Boundary terms in a cluster bound for the spinless t–V model on the breathing kagome lattice at n = 1/3

Spinless fermions move on an infinite two-dimensional lattice with sites A, B and C in each cell. Each cell's bonds, with the far end's cell offset in brackets, are of two types:
  α (up triangles): A–B, A–C, B–C, with t = 1, V = −1
  β (down triangles): B–A(1,0), C–A(0,1), B–C(1,−1), with t = 0.7, V = −0.7
Each site has four bonds.

  H = Σ_bonds [−t T_ij + V n_i n_j],

with T_ij = c†_i c_j + h.c. and n_i = c†_i c_i. There are n = 1/3 fermions per site, or 1 per cell, and e is the ground-state energy per site.

Take the cluster A01 B01 C01 A02 B02 C10 A11 B11 C11, with sites numbered 1 to 9 in that order. Sites are named by position, so B10 is site B of cell (1,0). Which equalities between the means of equivalent operators raise its lower bound on e most, once the weights of H's own terms are optimized?

Bounds are rounded outwards (lower ones down, upper ones up). Gaps and percentages come from the printed numbers.

Averaging a ground state over the lattice's symmetries keeps its energy and gives equivalent terms equal means. All sites are equivalent. So if a cluster operator h has the same total coefficient, for each type of term, as one cell of H − μ Σ n_i, then 3e − μ = ⟨h⟩, which is at least the lowest level λ of h over all sectors of particle number. Each bound has its own best μ, and a cluster's means refer to a mixture of the lowest states of h with the right density. The cluster has the bonds α 12 13 23 45 78 79 89, β 26 27 34 59 67. Equal weights give
  h = −(3/7)(T_12 + T_13 + T_23 + T_45 + T_78 + T_79 + T_89) − 0.42(T_26 + T_27 + T_34 + T_59 + T_67) − (3/7)(n_1 n_2 + n_1 n_3 + n_2 n_3 + n_4 n_5 + n_7 n_8 + n_7 n_9 + n_8 n_9) − 0.42(n_2 n_6 + n_2 n_7 + n_3 n_4 + n_5 n_9 + n_6 n_7) − μ[(1/3)(n_1 + n_2 + n_3 + n_4 + n_5 + n_6 + n_7 + n_8 + n_9)],
and e ≥ −0.97801 at μ ≈ −1.40. The largest sector has 126 states. Some of the means that should agree are (uncertified)
  T_12 0.500, T_13 0.538, T_23 0.486, T_45 0.576;
  n_1 n_2 0.038, n_1 n_3 0.017, n_2 n_3 0.125, n_4 n_5 0.041;
  T_26 0.488, T_27 0.425, T_34 0.536;
  n_2 n_6 0.044, n_2 n_7 0.161, n_3 n_4 0.078;
  n_1 0.215, n_2 0.444, n_3 0.398, n_4 0.335, n_6 0.217.
The optimized weights, at μ = −1.94, round to
  h = −1.36(T_12 + T_78)/2 − 0.1(T_13 + T_89)/2 − 1.53(T_23 + T_79)/2 − 0.01 T_45 − 0.89(T_26 + T_67)/2 − 1.1 T_27 − 0.11(T_34 + T_59)/2 − 1.15(n_1 n_2 + n_7 n_8)/2 − 0.67(n_1 n_3 + n_8 n_9)/2 − 1.17(n_2 n_3 + n_7 n_9)/2 − 0.01 n_4 n_5 − 1.1(n_2 n_6 + n_6 n_7)/2 − 0.93 n_2 n_7 − 0.07(n_3 n_4 + n_5 n_9)/2 + 0.79(n_1 + n_8)/2 + 3.62(n_2 + n_7)/2 + 0.98(n_3 + n_9)/2 + 0.08(n_4 + n_5)/2 + 0.35 n_6.
With 0, 1, 2, … fermions the lowest levels are about 0.00, −0.67, −0.772, −0.774, −0.769, −0.773, −0.731, −0.68, −0.25, 0.72. The proved minimum gives e ≥ [−0.77441 − 1.94]/3 ≥ −0.90481. A separate certificate, not shown, has less rounded coefficients, and its own minimum over all particle numbers gives −0.90460.

Upper bounds come from trial states. Uncorrelated sites, filled at random, have energy −17/90. A Hartree–Fock state with about equal densities on all sites gives e ≤ −0.85260. Separate strips holding 8/9 of the bonds, in matrix-product states of bond dimension 50, give e ≤ −0.83097. A gap is the distance from a lower bound to −0.85260, relative to the energy −17/90 + 0.85260 ≈ 0.66371 gained over the uncorrelated sites.

If operators F and G are equivalent in the lattice, a multiple of F − G may be added to h, and the best one forces ⟨F⟩ = ⟨G⟩. Below, operators are averaged over the permutations generated by (1 8)(2 7)(3 9)(4 5). For the five types of operator whose means disagree most, among simple ones on up to three orbitals, imposing just the most violated relation gives
  T_16 − T_29, with mean 0.114: e ≥ −0.90203;
  T_15 − T_19, with mean 0.110: e ≥ −0.90353;
  T_25 − T_39, with mean 0.073: e ≥ −0.90420;
  n_3 T_48 − n_4 T_38, with mean 0.063: e ≥ −0.90384;
  n_2 T_68 − n_6 T_29, with mean 0.043: e ≥ −0.90194.
Each step below makes such trials and keeps the best, reoptimizing all coefficients. An arrow is a translation, and ~ another symmetry.
step | F | G | their sites | ⟨F⟩, ⟨G⟩ before | both after | lower bound | its rise as a share of the starting gap
1 | n_2 T_68 | n_6 T_29 | B01 C10 B11 ~ C10 B01 C11 | 0.054, 0.011 | 0.022 | −0.90194 | 5.1%
2 | T_16 | T_35 | A01 C10 ~ C01 B02 | 0.135, 0.063 | 0.101 | −0.90152 | 0.8%
3 | n_2 T_69 | n_6 T_17 | B01 C10 C11 ~ C10 A01 A11 | 0.010, −0.025 | −0.009 | −0.89979 | 3.3%
4 | n_3 T_49 | n_4 T_37 | C01 A02 C11 ~ A02 C01 A11 | 0.061, 0.035 | 0.045 | −0.89951 | 0.5%
5 | n_2 T_39 | n_3 T_25 | B01 C01 C11 ~ C01 B01 B02 | −0.028, −0.059 | −0.050 | −0.89915 | 0.7%
6 | n_4 T_12 | n_6 T_13 | A02 A01 B01 ~ C10 A01 C01 | 0.158, 0.136 | 0.146 | −0.89853 | 1.2%
7 | n_2 T_14 | n_1 T_36 | B01 A01 A02 ~ A01 C01 C10 | 0.014, −0.018 | −0.011 | −0.89838 | 0.3%
8 | n_1 T_24 | n_3 T_16 | A01 B01 A02 ~ C01 A01 C10 | 0.008, −0.013 | 0.001 | −0.89783 | 1.1%
9 | T_36 | T_17 | C01 C10 ~ A01 A11 | 0.077, 0.057 | 0.059 | −0.89756 | 0.5%
10 | T_16 | T_29 | A01 C10 ~ B01 C11 | 0.093, 0.068 | 0.073 | −0.89677 | 1.5%
11 | n_1 T_35 | n_1 T_29 | A01 C01 B02 ~ A01 B01 C11 | 0.092, 0.073 | 0.075 | −0.89663 | 0.3%
12 | n_3 T_47 | n_4 T_39 | C01 A02 A11 ~ A02 C01 C11 | −0.041, −0.058 | −0.044 | −0.89652 | 0.2%

At step 3 the largest mismatch, 0.056 between T_15 and T_19, would have gained 0.00018, against 0.00173 for the one kept.

Optimizing the weights of H's terms imposes 14 relations and gives −0.90460. Whole families add to that:
family | more relations | lower bound | share of that gap closed
+ n_k T_ij | 55 | −0.89571 | 17%
+ T_ij | 7 | −0.89855 | 12%
+ n_k n_i n_j | 16 | −0.90246 | 4.1%
+ n_i n_j | 7 | −0.90432 | 0.5%
+ the families on up to two orbitals together | 14 | −0.89715 | 14%
+ the families on up to three orbitals together | 85 | −0.89531 | 18%
The single families' largest mismatches at the optimized weights are n_3 T_48 0.001 against n_4 T_38 −0.062; T_16 0.196 against T_29 0.082; n_1 n_3 n_6 0.022 against n_1 n_2 n_4 0.012; n_1 n_5 0.110 against n_1 n_9 0.099.
The last row took 5 s from a warm start, and the twelve chosen relations reach 87% of its gain over their starting point.

The gap 0.04271 of the best bound splits among the terms of H by the difference of their uncertified means:
term | coefficient per site | mean in the bound | in the best trial state | part of the gap
T_ij on α bonds | −1 | 0.5137 | 0.5263 | −0.0126
n_i n_j on α bonds | −1 | 0.0510 | 0.0419 | 0.0091
T_ij on β bonds | −0.7 | 0.3873 | 0.3210 | 0.0464
n_i n_j on β bonds | −0.7 | 0.0850 | 0.0853 | −0.0002

Result: −0.89531 ≤ e ≤ −0.85260, a gap of 6.4%. The lower bound comes from adding the families on up to three orbitals together, by a separate certificate that is not shown.